Choosing N-representability conditions beyond P, Q and G: 4 electrons in 4 orbitals of nitrosomethane with its N–O bond stretched to 1.95 Å

Nitrosomethane (CH₃NO, SMILES CN=O), with its N–O bond stretched from 1.21 to 1.95 Å. We keep 4 electrons in 4 localized RHF/6-31G* orbitals, and freeze the other 20. Filled in the mean field: 1 = σ(N–O), 2 = p(O). Empty: 3 = p(N), 4 = σ*(N–O).

H = Σ h_pq E_pq + ½ Σ (pq|rs)(E_pq E_rs − δ_qr E_ps), where E_pq = a_p†a_q + b_p†b_q, and a and b annihilate up and down electrons. Our bounds are for this finite model, defined by these rounded integrals, with h_pq = h_qp, (pq|rs) = (qp|rs) = (rs|pq) and all others zero. All energies are in millihartree.
h11 = −1994, h22 = −1955, h33 = −1569, h44 = −1916, h14 = 135, h23 = 26
(11|11) = 684, (11|22) = 361, (11|33) = 589, (11|44) = 449, (22|22) = 764, (22|33) = 269, (22|44) = 663, (33|33) = 704, (33|44) = 342, (44|44) = 720
(12|12) = 8, (13|13) = 47, (14|14) = 111, (23|23) = 15, (24|24) = 35, (34|34) = 10
(11|14) = 113, (11|23) = 26, (22|14) = −131, (22|23) = −69, (33|14) = 135, (33|23) = 46, (44|14) = −110, (44|23) = −47
(12|13) = 9, (12|24) = −13, (12|34) = 5, (13|24) = 1, (13|34) = 20, (14|23) = 33, (24|34) = −4

How cheaply can we bound the energy E of the lowest singlet to within 2? The variational 2-RDM (two-electron reduced density matrix) lower bound, or bootstrap, is a semidefinite program. Its unknowns are the one- and two-body moments (expectation values), and it minimizes ⟨H⟩ under conditions that the true state meets. The moments that it finds, the minimizer, need not be those of any state. They can be taken real, and averaged over spin rotations and the changes of orbitals' signs that leave H unchanged. We start with the sum rules ⟨N⟩ = 4, ⟨E_pq N⟩ = 4⟨E_pq⟩ and ⟨S²⟩ = 0, and with ⟨O†O⟩ ≥ 0 for every O that removes two electrons (the P condition), adds two (Q) or moves one (G). At each step we try further conditions, going on to larger ones, up to a limit, if none gains much. We shortlist them by their results, and from that list keep the cheapest that meets the target, or else the cheapest that gains at least half as much as the best.

For orbital 1, say, α1 = a1†a1, β1 = b1†b1, α1′ = 1 − α1, n1 = E11, m1 = 2 − n1, S1 is its spin, and z1, s1 and d1 project on zero, single and double occupation. A configuration lists the number of electrons in each orbital. The upper bound comes from a truncated configuration-interaction (CI) trial state, here CI with a fixed number of electrons in each group of orbitals (2 in {1,4}, 2 in {2,3}), at −5119.78. Its main configurations, with their weights rounded down, are 1111 40.0%, 2110 33.2%, 2200 22.2%, 1201 2.9%, 0112 0.53%, 0202 0.36%. We build several such states with the help of full CI, which is affordable here, and pick one with a small error. Full CI also guides the search, by showing how much is left to gain. Numbers are computed in floating point unless they are called proved. Proved bounds are rounded outwards. Unproved energies and gains can be off by 1 in their last digit, as we round them so that they add up. Working uses the printed numbers, an expectation value given without working uses the unrounded moments, and a 0 may be a small number rounded.

Step 1. P, Q and G give −5130.64, which leaves a gap of 10.86. We show a few of the moments, rounded, in units of 10⁻⁴. We mostly pick ones that differ a lot from the trial state's, or that a test below depends on.
moment | meaning | trial state | minimizer
m1 | holes in σ(N–O) | 4518 | 4298
m2 | holes in p(O) | 7498 | 6681
n3 | electrons in p(N) | 7498 | 6515
m1n4 | holes in σ(N–O) times electrons in σ*(N–O) | 4718 | 4854
E21² | a pair from σ(N–O) to p(O) | 0 | 339
E42² | a pair from p(O) to σ*(N–O) | 0 | −1020
E41E32 | electrons from σ(N–O) to σ*(N–O) and from p(O) to p(N) | −5275 | −7005
Against the trial state, the minimizer changes the terms of H that move no electrons by −16.2. Among the others, it saves most on moving two electrons from σ(N–O) and p(O) to p(N) and σ*(N–O) (−11.3), then a pair from σ(N–O) to σ*(N–O) (−4.5), then a pair from p(O) to σ*(N–O) (−3.6).

Erdahl's T1 condition is ⟨O†O + OO†⟩ ≥ 0 for any sum O of products of three annihilators. The three-body terms cancel. T2 is like T1, but for products of a creator followed by two annihilators. The negative eigenvalues of the whole T1 matrix, over spin orbitals, add up to −2644 in those units, with most weight on products of the orbitals 123 (11%), 134 (10%), 244 (8%) and 113 (8%). Those of T2 add up to −15617, led by 4†13 (5%), 4†23 (5%), 1†24 (5%) and 2†14 (5%).

To find the numbered tests, we scan thousands of simple inequalities at the minimizer, and pick a few that it breaks, favouring short ones with a large estimated gain.

(1) This tests the amplitude for moving a pair from p(O) to σ*(N–O) with the T2 operators u = b4†a2a3, v = b3†a2a4 and w = b2†a3a4, writing (u,v) for ⟨u†v + vu†⟩.
(u,u) = ⟨α2α3β4′ + α2′α3′β4⟩ = ⟨½ n3 − ¼ m2n3 + ¼ m2n4 − ¼ n3n4 + ⅓ S2·S3 + ⅓ S2·S4 + ⅓ S3·S4⟩ = −16, which is already impossible
(v,v) = ⟨α2β3′α4 + α2′β3α4′⟩ = ⟨½ n4 + ¼ m2n3 − ¼ m2n4 − ¼ n3n4 + ⅓ S2·S3 + ⅓ S2·S4 + ⅓ S3·S4⟩ = 279
(w,w) = ⟨β2′α3α4 + β2α3′α4′⟩ = ⟨1 − ½ m2 − ½ n3 − ½ n4 + ¼ m2n3 + ¼ m2n4 + ¼ n3n4 + ⅓ S2·S3 + ⅓ S2·S4 + ⅓ S3·S4⟩ = 3414
(u,v) = ⟨−a4†b4†b3a3⟩ = ⟨−½ E43²⟩ = −160
(u,w) = ⟨a4†b4†b2a2⟩ = ⟨½ E42²⟩ = −510
(v,w) = ⟨−a3†b3†b2a2⟩ = ⟨−½ E32²⟩ = 517
For O = 13u + 3v + w, (O,O) = 169(−16) + 9(279) + 3414 + 78(−160) + 26(−510) + 6(517) = −19417, which is impossible. The trial state gives 6603.

(2) X = n4 − m1, the electrons in σ(N–O) and σ*(N–O) less 2, takes integer values, so X² ≥ X.
⟨X⟩ = ⟨n4 − m1⟩ = 4464 − 4298 = 166
⟨X²⟩ = ⟨m1 + n4 + 2 z1 + 2 d4 − 2 m1n4⟩ = 4298 + 4464 + 2(215) + 2(262) − 2(4854) = 8
⟨½X(X − 1)⟩ = ½(8) − ½(166) = −79, which is impossible. The trial state gives 0.

(3) An orbital that is empty or doubly occupied acts as a spin ½ (Anderson's pseudospin), which adding a pair flips. W = ¼[(n1 − 1)(n2 − 1) + (E12² + E21²)] is a product of the pseudospins of σ(N–O) and p(O). It is ¼ or −¾ if neither is singly occupied, and otherwise 0. So W ≤ ¼(1 − s2).
⟨¼(1 − s2) − W⟩ = ⟨¼ m1 + ½ z2 − ¼ m1m2 − ½ E21²⟩ = ¼(4298) + ½(176) − ¼(4137) − ½(339) ≈ −41, which is impossible. The trial state gives 114.

Three sets in braces give the orbitals for each of O's three factors. Doublet or quartet limits O to that spin. We can ask that a few orbitals have a positive reduced density matrix, with only the electron numbers and spins that the other orbitals can complete. Its higher moments are new unknowns, shared with any other condition on those orbitals.
A condition's cost is its number of Lagrange multipliers: one for an equation or inequality, and r(r + 1)/2 for each spin block with r rows, which makes 424 for P, Q and G. Its least eigenvalue is that of its matrix at the current minimizer, in the moments' units, with a row for each distinct product of operators. Its gain is the rise in the bound when we add it and solve again. A density matrix has a row for each allowed state. Higher moments are chosen to make the least eigenvalue as large as possible, even where kept conditions share them.
To search for good orbitals for a type of condition, we estimate the gains of many choices, solve with up to three of the most promising, and list the best. Other candidates may just take the orbitals of a numbered test. In all we solve with 10 conditions, and list 6.
condition | cost | least eigenvalue | gain
(2) for every choice of orbitals | 6 | – | 0.29
T2 on {1}†{3}{2,3} | 7 | −138 | 0.74
(3) for every choice of orbitals | 12 | – | 0.08
density matrix of {1,4} | 15 | −9.9 | 0.29
doublet T1 on {2}{1,3}{2,4} | 21 | −82 | 1.08
(1) for every choice of orbitals | 24 | – | 1.33
We keep T2 on {1}†{3}{2,3}, and the gap falls to 10.12.

Step 2.
moment | meaning | trial state | minimizer
m2 | holes in p(O) | 7498 | 6790
n3 | electrons in p(N) | 7498 | 6550
E41² | a pair from σ(N–O) to σ*(N–O) | −1449 | −1855
E42² | a pair from p(O) to σ*(N–O) | 0 | −1233
E41E32 | electrons from σ(N–O) to σ*(N–O) and from p(O) to p(N) | −5275 | −7061

The negative eigenvalues of T1 add up to −2301, led by 144 (11%), 223 (11%), 224 (9%) and 134 (9%). Those of T2 add up to −13260, led by 2†14 (7%), 4†23 (6%), 2†13 (6%) and 3†14 (5%).

(4) This tests the amplitude for moving a pair from p(O) to σ*(N–O) with the T2 operators u = b4†a2a3 and v = b2†a3a4.
(u,u) = ⟨α2α3β4′ + α2′α3′β4⟩ = ⟨½ n3 − ¼ m2n3 + ¼ m2n4 − ¼ n3n4 + ⅓ S2·S3 + ⅓ S2·S4 + ⅓ S3·S4⟩ = −5, which is already impossible
(v,v) = ⟨β2′α3α4 + β2α3′α4′⟩ = ⟨1 − ½ m2 − ½ n3 − ½ n4 + ¼ m2n3 + ¼ m2n4 + ¼ n3n4 + ⅓ S2·S3 + ⅓ S2·S4 + ⅓ S3·S4⟩ = 3311
(u,v) = ⟨a4†b4†b2a2⟩ = ⟨½ E42²⟩ = −616
For O = 6u + v, (O,O) = 36(−5) + 3311 + 12(−616) = −4261, which is impossible. The trial state gives 2392. Mixing in 4261/6653 ≈ 64% of the trial state would repair it, so alone it can close at most that much of the gap.

Braces limit O to some orbitals.
We solve with 16 conditions, and list 8.
condition | cost | least eigenvalue | gain
(4) alone | 1 | – | 0.62
(4) with any coefficients | 3 | −116 | 0.68
T2 on {3}†{1}{1,4} | 7 | −30 | 0.06
doublet T1 on {2}{1,3}{2,4} | 21 | −111 | 0.68
(1) for every choice of orbitals | 24 | – | 0.97
T1 on {1,2,4} | 37 | −158 | 0.93
T2 on {1,4}†{2,3}{2,3} | 39 | −211 | 1.15
density matrix of {1,2,4} | 78 | −32 | 3.28
We keep the density matrix of {1,2,4}, and the gap falls to 6.84.

Step 3.
moment | meaning | trial state | minimizer
n3 | electrons in p(N) | 7498 | 7088
S1·S2 | spin correlation of σ(N–O) and p(O) | −1420 | −1001
S3·S4 | spin correlation of p(N) and σ*(N–O) | −1420 | −1001
E42² | a pair from p(O) to σ*(N–O) | 0 | −573
E41E32 | electrons from σ(N–O) to σ*(N–O) and from p(O) to p(N) | −5275 | −6651

The negative eigenvalues of T1 add up to −1251, led by 334 (9%), 122 (9%), 133 (8%) and 123 (7%). Those of T2 add up to −7027, led by 3†24 (5%), 3†12 (5%), 3†14 (5%) and 2†34 (5%).

(5) This tests the amplitude for moving an electron from p(O) to p(N) with the T2 operators u = b4†a2a3, v = b3†a2a4, w = b2†a3a4 and x = b3†a3a4.
(u,u) = ⟨α2α3β4′ + α2′α3′β4⟩ = ⟨½ n3 − ¼ m2n3 + ¼ m2n4 − ¼ n3n4 + ⅓ S2·S3 + ⅓ S2·S4 + ⅓ S3·S4⟩ = 32
(v,v) = ⟨α2β3′α4 + α2′β3α4′⟩ = ⟨½ n4 + ¼ m2n3 − ¼ m2n4 − ¼ n3n4 + ⅓ S2·S3 + ⅓ S2·S4 + ⅓ S3·S4⟩ = 273
(w,w) = ⟨β2′α3α4 + β2α3′α4′⟩ = ⟨1 − ½ m2 − ½ n3 − ½ n4 + ¼ m2n3 + ¼ m2n4 + ¼ n3n4 + ⅓ S2·S3 + ⅓ S2·S4 + ⅓ S3·S4⟩ = 2779
(x,x) = ⟨α3β3′α4 + α3′β3α4′⟩ = ⟨½ n3 − d3 + ⅔ S3·S4⟩ = 2791
(u,v) = ⟨−a4†b4†b3a3⟩ = ⟨−½ E43²⟩ = −80
(u,w) = ⟨a4†b4†b2a2⟩ = ⟨½ E42²⟩ = −286
(u,x) = ⟨a4†b4†b3a2⟩ = ⟨½ E42E43⟩ = −117
(v,w) = ⟨−a3†b3†b2a2⟩ = ⟨−½ E32²⟩ = 414
(v,x) = ⟨−a3†a2β3 + a3†a2α4⟩ = ⟨−½ E32n3 + ⅙ E32n4 − ⅙ E42E34⟩ = 698
(w,x) = ⟨b3†b2 − b3†b2α3 − b3†b2α4⟩ = ⟨½ E32 − ½ E32n3 − ⅓ E32n4 − ⅙ E42E34⟩ = 2432
For O = 3u + 2v + w − x, (O,O) = 9(32) + 4(273) + 2779 + 2791 + 12(−80) + 6(−286) − 6(−117) + 4(414) − 4(698) − 2(2432) = −1024, which is impossible. The trial state gives 480.

We solve with 12 conditions, and list 5.
condition | cost | least eigenvalue | gain
density matrix of {1,3} | 15 | 18 | 0.00
T2 on {1,2} | 39 | 292 | 0.00
T2 on {1,4}†{2,3}{2,3} | 39 | −105 | 0.23
doublet T1 on {2,3}{2,3}{1,3,4} | 55 | −137 | 0.71
density matrix of {2,3,4} | 78 | −19 | 1.79
We keep the density matrix of {2,3,4}, and the gap falls to 5.05.

Step 4.
moment | meaning | trial state | minimizer
n3 | electrons in p(N) | 7498 | 7185
S1·S2 | spin correlation of σ(N–O) and p(O) | −1420 | −1198
S3·S4 | spin correlation of p(N) and σ*(N–O) | −1420 | −1199
E12E43 | electrons from p(O) to σ(N–O) and from p(N) to σ*(N–O) | 0 | −1090
E41E32 | electrons from σ(N–O) to σ*(N–O) and from p(O) to p(N) | −5275 | −6368
Against the trial state, the minimizer changes the terms of H that move no electrons by +0.2. Among the others, it saves most on moving two electrons from σ(N–O) and p(O) to p(N) and σ*(N–O) (−7.1).

The negative eigenvalues of T1 add up to −743, led by 233 (13%), 223 (13%), 114 (12%) and 144 (10%). Those of T2 add up to −3895, led by 3†14 (8%), 2†14 (8%), 1†23 (7%) and 4†23 (6%).

(6) This tests the amplitude for moving two electrons from p(O) and p(N) to σ(N–O) and σ*(N–O) with the T2 operators u = b3†a1a4, v = b3†a2a3 and w = b1†a2a4.
(u,u) = ⟨α1β3′α4 + α1′β3α4′⟩ = ⟨½ n4 + ¼ m1n3 − ¼ m1n4 − ¼ n3n4 + ⅓ S1·S3 + ⅓ S1·S4 + ⅓ S3·S4⟩ = 35
(v,v) = ⟨α2α3β3′ + α2′α3′β3⟩ = ⟨½ n3 − d3 + ⅔ S2·S3⟩ = 260
(w,w) = ⟨β1′α2α4 + β1α2′α4′⟩ = ⟨½ m2 − ¼ m1m2 + ¼ m1n4 − ¼ m2n4 + ⅓ S1·S2 + ⅓ S1·S4 + ⅓ S2·S4⟩ = 1697
(u,v) = ⟨a1†a4†a3a2⟩ = ⟨⅙ E12E43 − ⅙ E42E13⟩ = −145
(u,w) = ⟨−a2†b3†b1a1⟩ = ⟨−½ E21E31⟩ = −148
(v,w) = ⟨−a4†b3†b1a3⟩ = ⟨−⅙ E41n3 − ⅓ E31E43⟩ = 500
For O = 8u + 5v − w, (O,O) = 64(35) + 25(260) + 1697 + 80(−145) − 16(−148) − 10(500) = −3795, which is impossible. The trial state gives 4336.

T2′ extends T2 by letting each of its two squares add its own single annihilators, on any of the same orbitals, to O.
We solve with 21 conditions, and list 12. From a long list like this one we also drop some at random, but never the best of all.
condition | cost | least eigenvalue | gain
(6) with any coefficients | 6 | −43 | 0.07
density matrix of {1,3} | 15 | 14 | 0.00
(6) for every choice of orbitals | 24 | – | 0.07
T1 on {1,2,4} | 37 | 0 | 0.00
density matrix of {1,3,4} | 78 | −2.7 | 0.37
T2 on {3,4}†{1,3}{2,3} | 126 | −33 | 0.08
T2′ on {3,4}†{4}{1,2} | 146 | −25 | 0.04
density matrices of {1,2,3} and {1,3,4} | 156 | −3.4 | 0.46
all of T1 | 220 | −99 | 0.56
quartet T2 | 300 | −99 | 0.56
T2′ on {1,3}†{1,4}{2,3,4} | 520 | −30 | 0.38
T2 on {1,2,3}†{1,3,4}{1,2,3,4} | 1206 | −103 | 0.86
We keep the density matrices of {1,2,3} and {1,3,4}, and the gap falls to 4.59.

Step 5.
moment | meaning | trial state | minimizer
m2 | holes in p(O) | 7498 | 7346
S1·S2 | spin correlation of σ(N–O) and p(O) | −1420 | −1272
S3·S4 | spin correlation of p(N) and σ*(N–O) | −1420 | −1272
E12E43 | electrons from p(O) to σ(N–O) and from p(N) to σ*(N–O) | 0 | −942
E41E32 | electrons from σ(N–O) to σ*(N–O) and from p(O) to p(N) | −5275 | −6105

The negative eigenvalues of T1 add up to −746, led by 233 (13%), 114 (12%), 223 (11%) and 144 (10%). Those of T2 add up to −3780, led by 3†14 (8%), 2†14 (8%), 1†23 (7%) and 4†23 (6%).

(7) This tests the amplitude for moving two electrons from p(O) and p(N) to σ(N–O) and σ*(N–O) with the T2 operators u = b1†a2a3 and v = b1†a1a4.
(u,u) = ⟨β1′α2α3 + β1α2′α3′⟩ = ⟨½ m2 − ¼ m1m2 + ¼ m1n3 − ¼ m2n3 + ⅓ S1·S2 + ⅓ S1·S3 + ⅓ S2·S3⟩ = ½(7346) − ¼(4104) + ¼(4132) − ¼(7443) + ⅓(−1272) + ⅓(843) + ⅓(−4938) ≈ 30
(v,v) = ⟨α1β1′α4 + α1′β1α4′⟩ = ⟨½ m1 − z1 + ⅔ S1·S4⟩ = ½(4536) − 137 + ⅔(−2767) ≈ 286
(u,v) = ⟨a1†a4†a3a2⟩ = ⟨⅙ E12E43 − ⅙ E42E13⟩ = ⅙(−942) − ⅙(−190) ≈ −125
For O = 3u + v, (O,O) = 9(30) + 286 + 6(−125) = −194, which is impossible. The trial state gives 344. So alone it can close at most 194/538 ≈ 36% of the gap.

condition | cost | least eigenvalue | gain
(7) alone | 1 | – | 0.08
doublet T1 | 210 | −103 | 0.45
T2 on {1,2,3}†{1,3,4}{1,2,3,4} | 1206 | −102 | 0.58
all of T2 | 2380 | −155 | 1.77
We keep all of T2, and the gap falls to 2.82.

We stop here, as the conditions have grown too costly.

These five additions cost 2699, and fall short of the target. Leaving out each addition in turn would lose 0.00, 0.04, 0.01, 0.16 and 1.77. For comparison, P, Q and G would leave 6.19 with all of T1 at a cost of 220, or 3.73 with all of T2′ at a cost of 2928.

For the conditions that we kept, the Lagrange multipliers write H as a constant plus terms with nonnegative expectation values (a sum-of-squares certificate, too long to print). Rounding them and the trial state, checking in exact arithmetic and rounding the result outwards proves −5122.61 ≤ E ≤ −5119.78.
Evaluating the certificate in the trial state shows where the remaining gap is, rounded so as to add up: 0.01 in P, 0.59 in G, 0.32 in the density matrix of {1,2,4}, 0.01 in the density matrix of {2,3,4}, 0.89 in the density matrices of {1,2,3} and {1,3,4} and 1.00 in all of T2. The other conditions have under 0.01 each. Full CI gives −5120.89, so 1.11 of the gap is the trial state's own error.